Bound states of a network with eleven attractive vertices and two leads

The wires are AB, CD, GH, KL, LN of length 1; BM, DE, DF, IJ, IK of length 2; BC, DG, GI, JM of length 3. Half-infinite leads start at H and J. A continuous ψ has the energy ∫ψ′² + Σαψ(vertex)², with α = −2 at B, C, D, E, G, H, J, K, L, M and N; α = 0 at A, F and I. Count the levels λ = −κ² below the continuum, and bound them.

Bounds on λ and κ are rounded outwards (lower ones down, upper ones up), and for the supersolution κ coth κℓ is rounded down and κ/sinh κℓ up. Percentages and factors come from the printed bounds, and are rounded up.

For given vertex values, named after the vertices, the least energy is approached with ψ linear on the wires and nearly constant on the leads:

A² − B²/6 − 2C²/3 + D²/3 − 3E²/2 + F²/2 − G²/3 − H² + 4I²/3 − 7J²/6 − K²/2 − 7M²/6 − N² − 2AB − 2BC/3 − BM − 2CD − DE − DF − 2DG/3 − 2GH − 2GI/3 − IJ − IK − 2JM/3 − 2KL − 2LN
= (A − B)² − (3/2)(E + D/3)² + (1/2)(F − D)² − (H + G)² − (N + L)² + (L − K)² − (3/2)(K + I/3)² − (7/6)(B + 2C/7 + 3M/7)² − (4/7)(C + 7D/4 − M/4)² + (7/4)(D − 4G/21 − M/7)² + (38/63)(G − 21I/38 − 3M/38)² + (25/19)(I − 19J/50 − M/50)² − (407/300)(J + 103M/407)² − (354/407)M².

With eight negative squares, there are exactly eight negative levels.

Cutting every wire at its midpoint lowers all levels, and forcing ψ = 0 at a vertex's neighbours raises the lowest. Either way, each attractive vertex is left at the centre of a star, whose κ solves one equation.

vertex | cut star | pinned star
B | κ[tanh(κ/2) + tanh(κ) + tanh(3κ/2)] = 2, κ ≤ 0.96 | κ[coth(κ) + coth(2κ) + coth(3κ)] = 2, κ ≥ 0.293
C | κ[tanh(κ/2) + tanh(3κ/2)] = 2, κ ≤ 1.304 | κ[coth(κ) + coth(3κ)] = 2, κ ≥ 0.787
D | κ[tanh(κ/2) + 2 tanh(κ) + tanh(3κ/2)] = 2, κ ≤ 0.792 | unbound: Σ1/ℓ = 7/3 ≥ 2
E | κ[tanh(κ)] = 2, κ ≤ 2.066 | κ[coth(2κ)] = 2, κ ≥ 1.99
G | κ[tanh(κ/2) + 2 tanh(3κ/2)] = 2, κ ≤ 0.915 | κ[coth(κ) + 2 coth(3κ)] = 2, κ ≥ 0.392
H | κ[1 + tanh(κ/2)] = 2, κ ≤ 1.279 | κ[1 + coth(κ)] = 2, κ ≥ 0.796
J | κ[1 + tanh(κ) + tanh(3κ/2)] = 2, κ ≤ 0.801 | κ[1 + coth(2κ) + coth(3κ)] = 2, κ ≥ 0.618
K | κ[tanh(κ/2) + tanh(κ)] = 2, κ ≤ 1.362 | κ[coth(κ) + coth(2κ)] = 2, κ ≥ 0.742
L | κ[2 tanh(κ/2)] = 2, κ ≤ 1.544 | unbound: Σ1/ℓ = 2 ≥ 2
M | κ[tanh(κ) + tanh(3κ/2)] = 2, κ ≤ 1.142 | κ[coth(2κ) + coth(3κ)] = 2, κ ≥ 0.977
N | κ[tanh(κ/2)] = 2, κ ≤ 2.4 | κ[coth(κ)] = 2, κ ≥ 1.91

So −5.76 ≤ λ₁ ≤ −3.96.

For given vertex values, the least energy plus κ²∫ψ² is a quadratic form. Its matrix Q has the diagonal α + κ×(leads) + Σκ coth κℓ and the off-diagonals −κ/sinh κℓ. At κ = 2.07, (κ coth κℓ, κ/sinh κℓ) is (2.136, 0.531) for ℓ = 1; (2.071, 0.066) for ℓ = 2; (2.070, 0.009) for ℓ = 3. Rounded down and applied to (1, 1, 1, 1, 1, 1, 1, 1, 1, 1, 4, 13, 1, 51), Q gives

A: 2.136×1 − 0.531×1 = 1.605
B: 4.277×1 − 0.531×1 − 0.009×1 − 0.066×1 = 3.671
C: 2.206×1 − 0.009×1 − 0.531×1 = 1.666
D: 6.348×1 − 0.531×1 − 0.066×(1 + 1) − 0.009×1 = 5.676
E: 0.071×1 − 0.066×1 = 0.005
F: 2.071×1 − 0.066×1 = 2.005
G: 4.276×1 − 0.009×(1 + 1) − 0.531×1 = 3.727
H: 2.206×1 − 0.531×1 = 1.675
I: 6.212×1 − 0.009×1 − 0.066×(1 + 4) = 5.873
J: 4.211×1 − 0.066×1 − 0.009×1 = 4.136
K: 2.207×4 − 0.066×1 − 0.531×13 = 1.859
L: 2.272×13 − 0.531×(4 + 51) = 0.331
M: 2.141×1 − 0.066×1 − 0.009×1 = 2.066
N: 0.136×51 − 0.531×13 = 0.033

Such a positive vector with no negative row (a supersolution) makes Q positive semidefinite, so λ₁ ≥ −4.2849. In general Q has one negative pivot for each level below −κ². Take the pivots from A to N.

At κ = 2.066 they are 2.13, 4.13, 2.20, 6.20, 0.066, 2.07, 4.27, 2.13, 6.20, 4.20, 2.20, 2.14, 2.13, 0.0010, and at 2.065 the negative one is N's −0.00015, so −4.2684 ≤ λ₁ ≤ −4.2642.
At κ = 2 they are 2.07, 3.93, 2.07, 5.93, 0.00044, 2.00, 4.07, 2.00, 6.00, 4.00, 2.08, 2.00, 2.00, −0.077, and at 1.999 the negative ones are E's −0.00056 and N's −0.078, so −4.0000 ≤ λ₂ ≤ −3.9960.
At κ = 1.085 they are 1.36, 1.06, 0.446, 1.15, −0.941, 1.06, 1.54, 0.0034, 2.70, 1.26, 0.455, −0.778, 0.134, 0.245, and at 1.084 the negative ones are E's −0.94, K's −0.12 and N's −1.6, so −1.1773 ≤ λ₃ ≤ −1.1750.
At κ = 1.049 they are 1.34, 0.954, 0.387, 0.743, −1.01, 0.998, 1.44, −0.097, 3.24, 1.16, 0.402, −1.06, 0.050, 0.0039, and at 1.048 the negative ones are E's −1.0, H's −0.10, L's −1.1 and N's −0.0020, so −1.1005 ≤ λ₄ ≤ −1.0983.
At κ = 1.03 they are 1.33, 0.895, 0.355, 0.494, −1.08, 0.939, 1.38, −0.153, 3.18, 1.11, 0.372, −1.25, 8.3×10⁻⁵, −0.185, and at 1.029 the negative ones are E's −1.1, H's −0.16, L's −1.3, M's −0.0028 and N's −0.10, so −1.0609 ≤ λ₅ ≤ −1.0588.
At κ = 0.992 they are 1.31, 0.780, 0.292, −0.123, −0.343, 2.80, 1.39, −0.223, 3.07, 0.994, 0.313, −1.71, 0.015, −0.268, and at 0.991 the negative ones are D's −0.14, E's −0.43, H's −0.23, L's −1.7, M's −0.00060 and N's −0.24, so −0.9841 ≤ λ₆ ≤ −0.9820.
At κ = 0.664 they are 1.14, −0.161, 0.044, −18.3, −1.23, 0.772, 0.523, −1.85, 2.21, 0.053, −0.237, 3.93, 0.0099, −5.63, and at 0.663 the negative ones are B's −0.16, D's −20, E's −1.2, H's −1.9, K's −0.24, M's −0.052 and N's −0.12, so −0.4409 ≤ λ₇ ≤ −0.4395.
At κ = 0.571 they are 1.11, −0.395, −0.170, 6.41, −1.33, 0.675, 0.318, −3.15, 2.00, −0.202, −0.242, 3.93, −0.0014, 3.73, and at 0.57 the negative ones are B's −0.40, C's −0.17, E's −1.3, H's −3.2, J's −0.20, K's −0.24, M's −0.0077 and N's −0.27, so −0.3261 ≤ λ₈ ≤ −0.3249.

Against those upper bounds, κ² of the deepest cut stars overstates the binding energies by at most 36%, 6.9%, a factor of 2.1, 69%, 61%, 67%, a factor of 3.0 and a factor of 2.9, and the supersolution, with κ set just above the numerical ground state's, overstates the first by at most 0.49%.